Temple's bound for an excited level of He₄H⁸⁺ as a piece of the body-centred cubic lattice

Nuclei 1–5, of charges 2, 2, 1, 2, 2, are fixed at (0,0,1), (0,2,1), (1,1,0), (2,0,1) and (2,2,1), in units of 1.2/√3. An electron in ℝ³, at distances r₁, …, r₅ from them, has H = −½Δ − 2/r₁ − 2/r₂ − 1/r₃ − 2/r₄ − 2/r₅ in atomic units. We enclose the lowest level E that transforms like xy under C₄v, about the centroid, from a trial function's mean ⟨H⟩ and variance σ².

Bounds are rounded outwards (lower ones down, upper ones up), and gaps come from the printed numbers. Each basis's ⟨H⟩ and Eckart's numerator are rounded up, and ρ and Eckart's denominator down.

The point group C₄v makes the sites within {1,2,4,5} equivalent. The distances, which the sums use unrounded, are
site | to 1 | to 2 | to 3 | to 4 | to 5 | others' charge/distance, summed
1 | 0 | 1.39 | 1.2 | 1.39 | 1.96 | 4.74
3 | 1.2 | 1.2 | 0 | 1.2 | 1.2 | 6.67

All trial functions below have E's symmetry. If ρ is at most the next level of that symmetry, then ⟨(H−E)(H−ρ)⟩ ≥ 0, so E ≥ ⟨H⟩ − σ²/(ρ − ⟨H⟩) once ⟨H⟩ < ρ. Birman–Schwinger with N Sturmian shells on each of the 5 sites and a bounded tail certifies these floors under the first three such levels:
N | lowest | second | third | time
2 | −9.23 | −5.46 | −5.30 | 10 ms
4 | −5.99 | −3.11 | −2.77 | 10 ms
6 | −5.52 | −2.72 | −2.52 | 20 ms
8 | −5.43 | −2.64 | −2.50 | 40 ms
12 | −5.38 | −2.61 | −2.50 | 0.3 s
18 | −5.354 | −2.600 | −2.493 | 3.2 s
So take ρ = −2.6.

As a first trial function u, add up
6e^(−0.8rᵢ²) + 10e^(−4rᵢ²) + 4e^(−25rᵢ²) for i = 1,5, and its negative for i = 2,4.
With T = −½Δ and V = T − H, normalized u has ⟨T⟩ = 4.19, ⟨V⟩ = 9.48, ‖Tu‖² = 36.44, 2⟨Tu,Vu⟩ = 118.38 and ⟨V²⟩ = 115.47. So ⟨H⟩ is in [−5.29, −5.28] and σ² = ‖Hu‖² − ⟨H⟩² ≈ 36.44 − 118.38 + 115.47 − 27.98, from unrounded integrals, is at most 5.55, which gives E ≥ −5.29 − 5.55/2.68 ≥ −7.37.

Now give each site Gaussians with exponents 0.08×2.5ʲ, j = 0–32 for s, 0–16 for p, 0–7 for d and 2–5 for f, and keep their combinations of that symmetry; the interval integrals take 5.2 s. Temple uses the Ritz vector, and Lehmann's bound is Temple's maximized over the basis, which grows in j or in angular momentum, whichever gives the smaller σ². The split is the percentage of σ² within 0.04 of a site, from 0.04 to 0.4, and beyond 0.4 (uncertified).
basis | size | ⟨H⟩ | σ² ≤ | split | Temple | Lehmann | its gap/(−E)
s, j≤4 | 5 | −5.183 | 8.68 | 39/53/8 | −8.55 | −5.67 | 9.1%
s, j≤7 | 8 | −5.331 | 4.30 | 85/13/2 | −6.91 | −5.63 | 5.6%
s, j≤11 | 12 | −5.334 | 0.865 | 91/2/7 | −5.66 | −5.49 | 2.9%
s, j≤16 | 17 | −5.3346 | 0.159 | 51/9/40 | −5.393 | −5.372 | 0.70%
s, j≤21 | 22 | −5.3346 | 0.0904 | 13/17/70 | −5.368 | −5.353 | 0.34%
sp, j≤21 | 56 | −5.34472 | 0.0195 | 44/12/44 | −5.3519 | −5.3502 | 0.10%
spd, j≤21 | 88 | −5.34542 | 0.00912 | 91/2/7 | −5.3488 | −5.3483 | 0.054%
spd, j≤26 | 93 | −5.345424 | 0.00172 | 51/13/36 | −5.34606 | −5.34595 | 0.0098%
spdf, j≤26 | 113 | −5.345446 | 0.000902 | 92/2/6 | −5.34578 | −5.34577 | 0.0061%
spdf, j≤32 | 119 | −5.3454464 | 0.000130 | 43/12/45 | −5.345494 | −5.345491 | 0.00083%
In the last row Temple's bound is 0.000130/2.75 ≈ 4.7×10⁻⁵ under ⟨H⟩, and beats the Sturmian floor −5.354.

Raising the top exponent from 1.8×10⁹ to 4.3×10¹¹ divides σ² by 6.9 and lifts Temple's bound by 0.00029, while the unrounded ⟨H⟩ moves by less than 10⁻⁹. In the row s, j≤4, Lehmann's vector cuts Temple's error, measured from −5.3454464, 9.9-fold although only 20% of it is the wanted state; 73% is the last row's second Ritz state, at −2.60.

Leaving out some of the 119 functions moves the two unrounded bounds as follows:
left out | ⟨H⟩ rises by | Lehmann falls by
j>11 | 1.5×10⁻⁵ | 0.023
exponents up to 0.2 | 2.5×10⁻⁶ | 2.5×10⁻⁶
p | 0.00059 | 0.0013
d | 0.00040 | 0.0016
f | 2.2×10⁻⁵ | 0.00018
those on {1,2,4,5} | 0.59 | 0.48
those on {3} | 2.2×10⁻⁵ | 0.00023

The second level's floor from N = 2, −5.46, is under E itself and can't serve as ρ. With ρ = −3.11 from N = 4, Temple's last gap would be 5.8×10⁻⁵ in place of 4.7×10⁻⁵. Lehmann's method with two levels under ρ = −2.5 gives E ≥ −5.345496, no gain. Its floor for the second level of this symmetry, with the second Ritz value, puts that level in [−2.59623, −2.59542], which is [2.74921, 2.75008] above E. By Eckart's inequality, at most (⟨H⟩ − E)/(ρ − E) ≤ 4.5×10⁻⁵/2.74 ≤ 1.7×10⁻⁵ of the last Ritz vector's squared norm lies outside the true state. Altogether −5.345491 ≤ E ≤ −5.3454464.